Two-electron density-matrix bounds for dimethyl peroxide (CH₃OOCH₃) with its C1–O1–O2–C2 dihedral at 60°, (6e, 6o)

The model geometry is C2, with these bond lengths in Å: C1–O1, C2–O2 1.40; O1–O2 1.42; C1–H1, C2–H6 1.10; C1–H2, C2–H5 1.09; C1–H3, C2–H4 1.09. Angles: O2–O1–C1 110°, H1–C1–O1 112°, H2–C1–O1 111°, H3–C1–O1 104°. Dihedrals: C2–O2–O1–C1 113°, O2–O1–C1–H1 −63°, H2–C1–O1–O2 60°, H3–C1–O1–O2 179°. From there the two halves turn rigidly about O1–O2, until the dihedral C1–O1–O2–C2 is 60°. H is the Coulomb Hamiltonian of 6 electrons in the 6 natural orbitals of a ¹A CASSCF/6-31G solution, with 14 inner orbitals (7 a, 7 b) kept full. This finite model is defined by its integrals in double precision, and its lower bounds say nothing about the continuum.

Orbitals (C2 labels; main atomic weights):
1 (b): σ(C1–H2, C2–H5); C 2p 46%, H2/H5 1s 42%
2 (a): σ(C1–H2, C2–H5); C 2p 45%, H2/H5 1s 43%
3 (a): σ(O1–O2); O 2p 96%
4 (b): σ*(O1–O2); O 2p 85%, O 2s 11%
5 (b): σ*(C1–H2, C2–H5); H2/H5 1s 55%, C 2p 29%
6 (a): σ*(C1–H2, C2–H5); H2/H5 1s 53%, C 2p 30%

The determinant Φ with occupations |222000⟩ lies at −228.7114 hartree. E is H's lowest singlet eigenvalue, in millihartree (mEh) from there, and −E will be called the correlation energy. How closely does each positivity condition bound E, and what does it forbid?

Energy bounds are rounded outwards (lower ones down, upper ones up). The gaps and percentages that follow come from the printed numbers, and are rounded down where marked ≥.

⟨H⟩ is linear in the one- and two-electron density matrices (the moments), so its minimum under conditions that every state obeys is a lower bound, here certified in interval arithmetic. The minimizing moments are called the optimum. With annihilators a, occupations n = a†a and their total N, ⟨B†B⟩ ≥ 0 for any linear combination B of monomials aa (D), a†a† (Q) or a†a (G). For aaa (T1) or a†aa (T2), the three-electron terms cancel in ⟨B†B + BB†⟩ ≥ 0. The moments are spin-invariant, and obey the sum rules ⟨X(N − 6)⟩ = ⟨XS_z⟩ = 0 for X = 1 or a†a. So the 6 electrons form 6 singlet and 9 triplet pairs, as do the 6 holes. The 201 distinct moments fill blocks of these sizes.
operators | A | B
D, Q, spin 0 | 12 | 9
D, Q, spin 1 | 6 | 9
G, spin 0 | 18 | 18
G, spin 1 | 18 | 18
T1, spin 1/2 | 35 | 35
T1, spin 3/2 | 10 | 10
T2, spin 1/2 | 108 | 108
T2, spin 3/2 | 45 | 45

H couples Φ by V = 234 mEh to a function with occupations |220200⟩ that lies Δ = 1219 above it, so those two alone reach about Δ/2 − √(V² + Δ²/4) = −43. Full CI (92 ¹A functions) gives a state Ψ with the leading weights |222000⟩ 0.950, |220200⟩ 0.032, |112011⟩ 0.0085, |202020⟩ 0.0022, |022020⟩ 0.0021, |202002⟩ 0.0021 and occupations 1.982, 1.982, 1.934, 0.066, 0.018, 0.018. Ψ proves E ≤ −76.8738 and is numerically exact, so a lower bound's gap to that is its own slack. Among cheaper upper bounds, CISD (30 functions) gives −74.8, CISDT (62 functions) gives −74.8 and CISDTQ (87 functions) gives −76.8605.

In the ladder, Pauli caps each spin orbital at one electron. An eigenvalue is the least value of a condition's mean square over B with coefficients of norm 1, and the last column has those below −10⁻⁵ of the next two conditions, at each optimum.
conditions | E ≥ | gap | gap over −E | seconds | eigenvalues
D | −1899 | 1822.1262 | 2370% | 0.03 | Q −2.0, G −6.0
D+Pauli | −1413 | 1336.1262 | 1738% | 0.03 | Q −1.0, G −2.2
DQ | −114.5 | 37.6262 | 49% | 0.05 | G −0.23, T1 −0.046
DG | −77.075 | 0.2012 | 0.26% | 0.07 | Q −0.017, T1 −0.020
DQG | −76.9652 | 0.0914 | 0.12% | 0.07 | T1 −0.0015, T2 −0.0068
DQG+T1 | −76.9232 | 0.0494 | 0.064% | 0.2 | T2 −0.0012
DQG+T2 | −76.8754 | 0.0016 | 0.0021% | 0.7 | –
DQG+T1+T2 | −76.8754 | 0.0016 | 0.0021% | 0.7 | –

D alone lets orbital 1 [σ(C1–H2, C2–H5)] hold 3.00 electrons, and Pauli closes 27% of the D gap.

The D+Pauli optimum violates Q, for example on orbital 3 [σ(O1–O2)]. For B = a†₃↑a†₃↓, B†B = (1−n₃↑)(1−n₃↓) = 1 − n₃↑ − n₃↓ + n₃↑n₃↓ has the mean 0.033 in Ψ, but −0.836 in that optimum. In all, Q closes 97% of the D+Pauli gap. Imposing this inequality alone gives E ≥ −1260, or 12% of the gain from Q.

The DQ optimum violates G, for example on orbitals 5, 6 [σ*(C1–H2, C2–H5)]. Take B₁ = a†₅↑a₆↓ and B₂ = a†₆↑a₅↓.
rounded mean of | Ψ | DQ
B₁†B₁ = (1−n₅↑)n₆↓ = n₆↓ − n₅↑n₆↓ | 0.004 | −0.005
B₂†B₂ = n₅↓(1−n₆↑) = n₅↓ − n₅↓n₆↑ | 0.005 | −0.005
B₁†B₂ = a†₆↓a₅↑a†₆↑a₅↓ = −a†₆↑a†₆↓a₅↓a₅↑ | −0.004 | −0.013
The last column's −0.005 for B₁ is already impossible, and the cross term makes it worse. For B = B₁ + B₂, ⟨B†B⟩ = −0.005 − 0.005 − 2×0.013 = −0.036, against 0.001 in Ψ. In all, G closes 99.8% of the DQ gap. Imposing this 2×2 block alone gives E ≥ −113.6, or 2.4% of the gain from G. All of G on these 2 orbitals gives E ≥ −111.9, or 6.9% of that gain.

The DG optimum violates Q, for example on orbitals 1, 2 [σ(C1–H2, C2–H5)], 3 [σ(O1–O2)] and 4 [σ*(O1–O2)]. Take B₁ = a†₁↑a†₂↓ and B₂ = a†₃↑a†₄↓.
rounded mean of | Ψ | DG
B₁†B₁ = (1−n₁↑)(1−n₂↓) = 1 − n₁↑ − n₂↓ + n₁↑n₂↓ | 0.004 | 0.008
B₂†B₂ = (1−n₃↑)(1−n₄↓) = 1 − n₃↑ − n₄↓ + n₃↑n₄↓ | 0.000 | 0.000
B₁†B₂ = a₂↓a₁↑a†₃↑a†₄↓ = a†₃↑a†₄↓a₂↓a₁↑ | 0.000 | −0.009
In the last column B₂ has a mean square of about zero, which by Cauchy–Schwarz leaves no room for such a cross term. For B = B₁ + B₂, ⟨B†B⟩ = 0.008 + 0.000 − 2×0.009 = −0.010, against 0.004 in Ψ. In all, Q closes 55% of the DG gap. Imposing this 2×2 block alone gives E ≥ −77.0536, or 19% of the gain from Q. All of Q on these 4 orbitals gives E ≥ −77.0249, or 46% of that gain.

The DQG optimum violates T1, for example on orbitals 1, 2 [σ(C1–H2, C2–H5)], 3 [σ(O1–O2)] and 5, 6 [σ*(C1–H2, C2–H5)]. Take B₁ = a₅↑a₃↑a₁↑ and B₂ = a₆↑a₃↑a₂↑ (braces are anticommutators).
rounded mean of | Ψ | DQG
{B₁†, B₁} = n₁↑n₃↑n₅↑ + (1−n₁↑)(1−n₃↑)(1−n₅↑) = 1 − n₁↑ − n₃↑ − n₅↑ + n₁↑n₃↑ + n₁↑n₅↑ + n₃↑n₅↑ | 0.0045 | 0.0040
{B₂†, B₂} = n₂↑n₃↑n₆↑ + (1−n₂↑)(1−n₃↑)(1−n₆↑) | 0.0044 | 0.0004
{B₁†, B₂} = [n₃↑ + (1−n₃↑)]a†₁↑a†₅↑a₆↑a₂↑ = a†₁↑a†₅↑a₆↑a₂↑ | −0.0045 | −0.0022
For B = B₁ + 2B₂, the last column gives ⟨B†B + BB†⟩ = 0.0040 + 4×0.0004 − 4×0.0022 = −0.0032, against 0.0041 in Ψ. In all, T1 closes 46% of the DQG gap. Imposing this 2×2 block alone gives E ≥ −76.9636, or 3.8% of the gain from T1. All of T1 on these 5 orbitals gives E ≥ −76.9524, or 30% of that gain.

The DQG optimum violates T2, for example on orbitals 1, 2 [σ(C1–H2, C2–H5)] and 3 [σ(O1–O2)]. Take B₁ = a†₂↓a₃↑a₁↑ and B₂ = a†₁↓a₃↑a₂↑.
rounded mean of | Ψ | DQG
{B₁†, B₁} = n₁↑(1−n₂↓)n₃↑ + (1−n₁↑)n₂↓(1−n₃↑) = n₂↓ − n₁↑n₂↓ + n₁↑n₃↑ − n₂↓n₃↑ | 0.0045 | 0.0044
{B₂†, B₂} = (1−n₁↓)n₂↑n₃↑ + n₁↓(1−n₂↑)(1−n₃↑) | 0.0044 | −0.0001
{B₁†, B₂} = −[n₃↑ + (1−n₃↑)]a†₁↑a†₁↓a₂↓a₂↑ = −a†₁↑a†₁↓a₂↓a₂↑ | −0.0044 | −0.0022
The last column's −0.0001 for B₂ is already impossible, and the cross term makes it worse. For B = B₁ + 2B₂, ⟨B†B + BB†⟩ = 0.0044 − 4×0.0001 − 4×0.0022 = −0.0048, against 0.0045 in Ψ. In all, T2 closes 98% of the DQG gap. Imposing this 2×2 block alone gives E ≥ −76.9646, or 0.7% of the gain from T2. All of T2 on these 3 orbitals gives E ≥ −76.9643, or 1.0% of that gain.

T2 closes 97% of the DQG+T1 gap. Its eigenvalue −0.0012 at that optimum belongs to B = 0.31 a†₆↑a₅↑a₂↑ − 0.31 a†₁↓a₂↓a₂↑ + 0.31 a†₅↓a₆↓a₂↑ + 0.31 a†₅↑a₆↑a₂↑ + 0.30 a†₆↓a₅↓a₂↑ + …

The optima's moments, here and above, are uncertified. In this selection, n with no arrow counts both spins, and S is an orbital's spin.
rounded mean of | Ψ | DQG+T1+T2 | DQG+T1 | DQG | DQ
n₁, n₂ | 1.982 | 1.982 | 1.982 | 1.982 | 1.972
n₃ | 1.934 | 1.934 | 1.934 | 1.934 | 1.952
n₄ | 0.066 | 0.066 | 0.066 | 0.066 | 0.048
n₅, n₆ | 0.018 | 0.018 | 0.018 | 0.018 | 0.028
a†₄↑a†₄↓a₃↓a₃↑ | −0.178 | −0.178 | −0.179 | −0.179 | −0.186
a†₅↑a†₅↓a₂↓a₂↑ | −0.047 | −0.047 | −0.047 | −0.047 | −0.088
a†₅↑a†₅↓a₁↓a₁↑ | −0.047 | −0.047 | −0.047 | −0.047 | −0.074
S₅·S₆ | −0.007 | −0.007 | −0.005 | −0.003 | −0.011

So −76.8754 ≤ E ≤ −76.8738. CISD provably holds at least 74.8/76.9652 ≥ 97.1% of the correlation energy by DQG, and 74.8/76.8754 ≥ 97.3% by DQG+T1+T2.